Certifying the spin gap of a C₁₀H₁₀ dication with one pentagon in the Hubbard model

The neutral parent is C₁₀H₁₀, with the SMILES C=CC=CC=C1C=CC=C1. Its 10 carbons, numbered in that order, have one π orbital each, and the 10 bonds are 1–2–…–10 and 6–10. The Hamiltonian is H = −t Σ hᵢⱼ + U Σ nᵢ↑nᵢ↓, where hᵢⱼ = Σσ (c†ᵢσ cⱼσ + h.c.) hops along a bond. Here t = 1 and U = 6, so energies are in units of t.

For eight π electrons in this finite lattice model, E(S) is the lowest energy with total spin S. Which spin lies lowest, and by how much?

Bounds are rounded outwards (lower ones down, upper ones up). Gaps and ratios come from the rounded numbers.

The Hückel levels are −2.172, −1.716, −1.182, −0.618 (twice), 0.120, 0.940, 1.618 (twice) and 2.010, so eight free electrons leave an open shell, with two in the two orbitals at −0.618. The table has the first four of the five possible spins.

S | multiplets | free electrons | E(S) ≤ (Lanczos vector)
0 | 13,860 | −11.38 | −6.442
1 | 20,790 | −11.38 | −6.562
2 | 8,250 | −10.07 | −6.105
3 | 1,155 | −7.42 | −5.165

The trial states suggest Δ = E(0) − E(1) ≈ 0.120, but a positive lower bound on Δ needs a lower bound on E(0) above −6.562. We minimize ⟨H⟩ over moments for which ⟨A†B⟩ is a positive semidefinite matrix, and verify the dual solution in interval arithmetic. The sector enters as ⟨A†Z⟩ = 0 for Z = Σnᵢ − 8 and the total Sᶻ − S and S⁺, which annihilate a multiplet's top state. Moments are averaged over the symmetry (7↔10, 8↔9). Rung 0 draws A and B from 1, cᵢσ, nᵢ, nᵢ↑nᵢ↓, cᵢ↑cᵢ↓ and the spins Sᵢ, and each later rung adds a family, all together with adjoints, spin-rotated images and i ↔ j.

rung | added | moments | seconds | E(0) ≥ | E(1) ≥ | Δ ≥ | Δ ≤
0 | – | 231 and 421 | 0.4 | −11.377 | −11.377 | −4.815 | 4.935
1 | nᵢ↓cᵢ↑ on the 10 atoms | 322 and 603 | 0.6 | −8.326 | −8.103 | −1.764 | 1.661
2 | Sᶻᵢcⱼ↑ + S⁻ᵢcⱼ↓ on the 10 bonds | 627 and 1235 | 2.5 | −7.261 | −7.147 | −0.699 | 0.705
3 | Sᶻᵢcₖ↑ + S⁻ᵢcₖ↓ on the 11 pairs i, k two bonds apart | 1119 and 2335 | 11 | −7.118 | −7.020 | −0.556 | 0.578
4 | Sᶻᵢ(nⱼ↓ − ½)cⱼ↑ + S⁻ᵢ(nⱼ↑ − ½)cⱼ↓ on the 10 bonds | 1742 and 3597 | 26 | −6.974 | −6.875 | −0.412 | 0.433
5 | c†ᵢσ cⱼσ′ and cᵢσ cⱼσ′ on the 10 bonds | 2047 and 4395 | 41 | −6.929 | −6.840 | −0.367 | 0.398

No rung proves Δ > 0: the last leaves 0.487 between the bounds on E(0), which is 4.1 times the expected gap. The differences of each rung's two lower bounds, −0.223, −0.114, −0.098, −0.099 and −0.089 from rung 1 on, are only estimates, and rungs 1, 2, 3, 4 and 5 have the sign opposite to the trial states'.

Fixing Sᶻ = 0 alone could never prove this order, since the triplet has such a component too. At rung 2 the bound with no condition on the spin is −7.264, against −7.261 for S = 0.

Some uncertified moments at rung 5, beside the symmetry-averaged trial states', are:

moment | S = 0, optimum | S = 0, trial | S = 1, optimum | S = 1, trial
⟨Sᶻ₁⟩ | 0.000 | 0.000 | 0.154 | 0.143
⟨Sᶻ₂⟩ | 0.000 | 0.000 | −0.005 | −0.039
⟨Sᶻ₃⟩ | 0.000 | 0.000 | 0.051 | 0.042
⟨Sᶻ₄⟩ | 0.000 | 0.000 | 0.081 | 0.091
⟨Sᶻ₅⟩ | 0.000 | 0.000 | 0.001 | −0.085
⟨Sᶻ₆⟩ | 0.000 | 0.000 | 0.080 | 0.126
⟨Sᶻ₇⟩ | 0.000 | 0.000 | 0.197 | 0.221
⟨Sᶻ₈⟩ | 0.000 | 0.000 | 0.123 | 0.139
⟨h₁₂⟩ | 1.006 | 0.917 | 0.974 | 1.032
⟨h₂₃⟩ | 0.958 | 0.936 | 0.953 | 0.910
⟨h₃₄⟩ | 0.950 | 0.956 | 0.944 | 0.937
⟨h₄₅⟩ | 0.942 | 0.782 | 0.937 | 0.950
⟨h₅₆⟩ | 0.893 | 0.988 | 0.869 | 0.817
⟨h₆₇⟩ | 0.763 | 0.644 | 0.765 | 0.742
⟨h₇₈⟩ | 0.870 | 0.855 | 0.845 | 0.827
⟨h₈₉⟩ | 0.886 | 0.966 | 0.885 | 0.883
electrons per orbital at −1.716 | 1.730 | 1.711 | 1.716 | 1.718
electrons per orbital at −1.182 | 1.588 | 1.613 | 1.563 | 1.608
electrons per orbital at −0.618 | 1.000 | 0.898 | 0.976 | 0.964
electrons per orbital at 0.120 | 0.285 | 0.379 | 0.376 | 0.256

For other values of U the first rungs give these lower bounds on Δ.

U | E(1) ≤ | E(0) ≤ | difference | rung 1 | rung 2 | rung 3
1 | −10.035 | −9.966 | 0.069 | −0.364 | −0.146 | −0.094
2 | −8.959 | −8.859 | 0.100 | −0.731 | −0.299 | −0.211
4 | −7.464 | −7.344 | 0.120 | −1.360 | −0.548 | −0.422
8 | −5.994 | −5.879 | 0.115 | −2.015 | −0.787 | −0.630
16 | −4.999 | −4.914 | 0.085 | −2.428 | −0.927 | −0.740